The magnetization curve of the spin-(½, 3/2) Heisenberg comb on a J₁–J₂ backbone

Each cell n ∈ ℤ has spins aₙ and bₙ of lengths ½ and 3/2 (ħ = 1), and

H = H₀ − h Sᶻ_total, with H₀ = Σₙ [aₙ·aₙ₊₁ + 2 aₙ·bₙ + aₙ·aₙ₊₂].

Bound M, the ground state's Sᶻ per cell, for h ≥ 0.

Bounds on energies, M and h are rounded outwards (lower ones down, upper ones up). Widths come from the printed bounds.

Let e(h) be the ground-state energy per cell. At h = 2.4, the translates of

K = 0.75 a₁·a₂ + 0.25 a₂·a₃ + 1.5 a₁·b₁ + 0.5 a₂·b₂ + a₁·a₃ − 2.25 aᶻ₁ − 0.65 aᶻ₂ + 0.5 aᶻ₃ − 1.75 bᶻ₁ − 0.65 bᶻ₂

add up to H. The lowest sectors of K begin at −4.414 for total Sᶻ = ½ (26 states), −5.011 for 3/2 (20), −5.0585 for 5/2 (12) and −4.671 for 7/2 (5). So e(2.4) ≥ −5.059.

Below, L ≤ e comes in the same way from clusters of up to seven spins, with the best added operator that cancels between translates. These are separate certificates, which are not printed, and L(2.4) = −4.895 improves on the bound from K. A matrix-product state with ⟨H₀⟩ ≤ ε and magnetization m (both rounded safely) gives e ≤ U = ε − hm, rounded up. Reversing all spins shows that M ≥ 0 for h > 0. A ground state at h is a trial state at h′, so (h′ − h)M ≤ U(h) − L(h′), and the best h′ on each side gives the last column. A cluster certificate proves M = 2 for h > 6.656.

h | ε | m | U | L | proved M
0 | −2.639 | 0 | −2.639 | −2.699 | within ±0.76
0.6 | −2.465 | 1 | −3.065 | −3.094 | 0.61 to 1.02
1.2 | −2.465 | 1 | −3.665 | −3.693 | 0.951 to 1.025
1.8 | −2.465 | 1 | −4.265 | −4.293 | 0.975 to 1.050
2.4 | −2.465 | 1 | −4.865 | −4.895 | 0.98 to 1.19
3 | −1.9161 | 1.1938 | −5.4975 | −5.576 | 1.00 to 1.54
3.6 | −1.2847 | 1.3878 | −6.2807 | −6.47 | 1.17 to 1.61
4.2 | −0.8554 | 1.5 | −7.1554 | −7.37 | 1.31 to 1.68
4.8 | −0.4715 | 1.583 | −8.0699 | −8.27 | 1.38 to 1.75
5.4 | −0.0499 | 1.6666 | −9.0495 | −9.171 | 1.44 to 1.81
6 | 0.6623 | 1.7913 | −10.0855 | −10.168 | 1.52 to 1.89
6.6 | 1.6373 | 1.9453 | −11.2016 | −11.215 | 1.72 to 1.998
7.2 | 2 | 2 | −12.4 | −12.4 | 2

The trial energy −2.465 − h exceeds L(0.6) by at most 0.029 and L(2.4) by at most 0.03, so 1 − 0.029/(h − 0.6) ≤ M ≤ 1 + 0.03/(2.4 − h) in between. For 1.05 ≤ h ≤ 1.95, this keeps M within 0.93 to 1.07, where 1 is 1/2 of saturation. The trial state at h = 0.6 has, averaged over n, ⟨aᶻₙ⟩ = −0.164, ⟨bᶻₙ⟩ = 1.164, ⟨aₙ·aₙ₊₁⟩ = −0.021, ⟨aₙ·bₙ⟩ = −1.207 and ⟨aₙ·aₙ₊₂⟩ = −0.030.

At h = 1.8, the rows 0.6 and 2.4 give (−3.094 + 4.265)/1.2 ≤ M ≤ (−4.265 + 4.895)/0.6. That interval depends on the cluster (a run of sites in the order a₁, b₁, a₂, …) as follows. The row a₁…a₃ beats the −5.059 of K on the same cluster, because K has only simple weights and no other added operator.

best of up to three clusters of each length, by the sum of both L | L(0.6) | L(2.4) | M(1.8) | width, as a part of saturation | time
a₁…a₃ | −3.142 | −4.96 | 0.93 to 1.16 | 12% | 0.3 s
a₁…b₃ | −3.119 | −4.919 | 0.95 to 1.09 | 7.0% | 1 s
first table (up to 7 spins) | −3.094 | −4.895 | 0.975 to 1.050 | 3.8% | 8 s

The rounded table can't prove an exactly flat plateau, but it limits how wide one can be. A state of magnetization M has ⟨H₀⟩ ≥ L + hM for every row of the first table. To be a ground state it must lie at or below every trial energy, which is possible only between the fields listed here for chosen values of M.

M | ⟨H₀⟩ ≥ | lowest h | highest h
0 | −2.699 | 0 | (−2.465 + 2.699)/1 ≤ 0.24
1 | −2.493 | (−2.493 + 2.639)/1 ≥ 0.14 | (−1.9161 + 2.493)/(1.1938 − 1) ≤ 2.98